Closed-form bounds for a 2×6 ladder in the Hubbard model

The 12 sites have one orbital each, and the 16 bonds are 1–2–3–4–5–6, 7–8–9–10–11–12, 1–7, 2–8, 3–9, 4–10, 5–11 and 6–12. The Hamiltonian is H = −t Σ hᵢⱼ + U Σ nᵢ↑nᵢ↓, where hᵢⱼ = Σσ (c†ᵢσ cⱼσ + h.c.) hops along a bond. Here t = 1 and U = 1, so energies are in units of t.

We bracket E₀, the lowest energy of this finite lattice model with 12 electrons, from the bond graph and its spectrum. Working figures are rounded, while bounds come from interval arithmetic.

Bounds are rounded outwards (lower ones down, upper ones up), and working figures to the nearest. Gaps and percentages come from the printed bounds.

The graph is bipartite, with the six sites 1, 3, 5, 8, 10 and 12 on one sublattice and six on the other, so by Lieb's theorem the ground state has spin 0. Its adjacency matrix A has no zero eigenvalues, and the eigenvalues are ±x, where y = x² solves y⁶ − 16y⁵ + 82y⁴ − 154y³ + 101y² − 22y + 1 = 0. So x = 2.8019, 2.2470, 1.4450, 0.8019, 0.5550 and 0.2470. Dropping the repulsion gives E₀ ≥ −2Σx ≥ −16.196.

At half filling the repulsion equals 0.5Σ(nᵢ − 1)². Give each site all of its repulsion and half of each hop. Its d neighbours act as one orbital with hopping √d/2, so that star's lowest energy is 0.25 − √(0.0625 + d). With four of degree 2 and eight of degree 3, E₀ ≥ −4×1.1862 − 8×1.5000 = −16.7448, which is below −2Σx.

Langer and Mattis's bound splits H − 3 by spin, into two copies of Tσ + 0.25Σsᵢ(nᵢσ − ½), where Tσ is one spin's hopping and sᵢ = 2nᵢ,−σ − 1 = ±1 is conserved. With s the diagonal matrix of those signs, each is at least −½tr√(A² + 0.0625 − 0.25(As + sA)). Changing sign on one sublattice reverses only the last term, so by concavity it can be dropped:
E₀ ≥ 3 − tr√(A² + 0.0625) ≈ 3 − 2(2.8130 + 2.2609 + 1.4665 + 0.8400 + 0.6087 + 0.3514) = −13.6810, and the certified bound is E₀ ≥ −13.682.

From above, the free determinant has double occupancy 1/4 on each site, so E₀ ≤ 3 − 2Σx ≤ −13.195.

The free determinant Φ can also be mixed with Σ(nᵢ↑ − ½)(nᵢ↓ − ½)Φ. Φ's bond orders pᵢⱼ = (sign A)ᵢⱼ are 0.629 (1–2), 0.543 (1–7), 0.677 (2–3), 0.108 (2–8), 0.436 (3–4) and 0.349 (3–9) up to symmetry. Before rounding, they have Σp⁴ = 1.9184 over all pairs and Σp³ = 2.8134 over bonds. By Wick's theorem the new state has norm² v = (12 + 2×1.9184)/16 = 0.9898, and lies (16.1956 + 2×2.8134)/(4v) = 5.5118 above Φ. This two-state mixture has about −13.1956 + 2.7559 − √(2.7559² + v), and gives E₀ ≤ −13.369.

With the two-state mixture, −13.682 ≤ E₀ ≤ −13.369, a gap of 2.3% of that state's binding energy from separate sites. The ground state is also a trial state at any other U′, with energy E₀ + (U′ − 1)D, where D = Σ⟨nᵢ↑nᵢ↓⟩. Langer and Mattis's bound is −16.196 at U′ = 0 and −11.854 at U′ = 2, so (−11.854 + 13.369)/1 ≤ D ≤ (−13.369 + 16.196)/1. The mean double occupancy D/12 therefore lies between 0.126 and 0.236.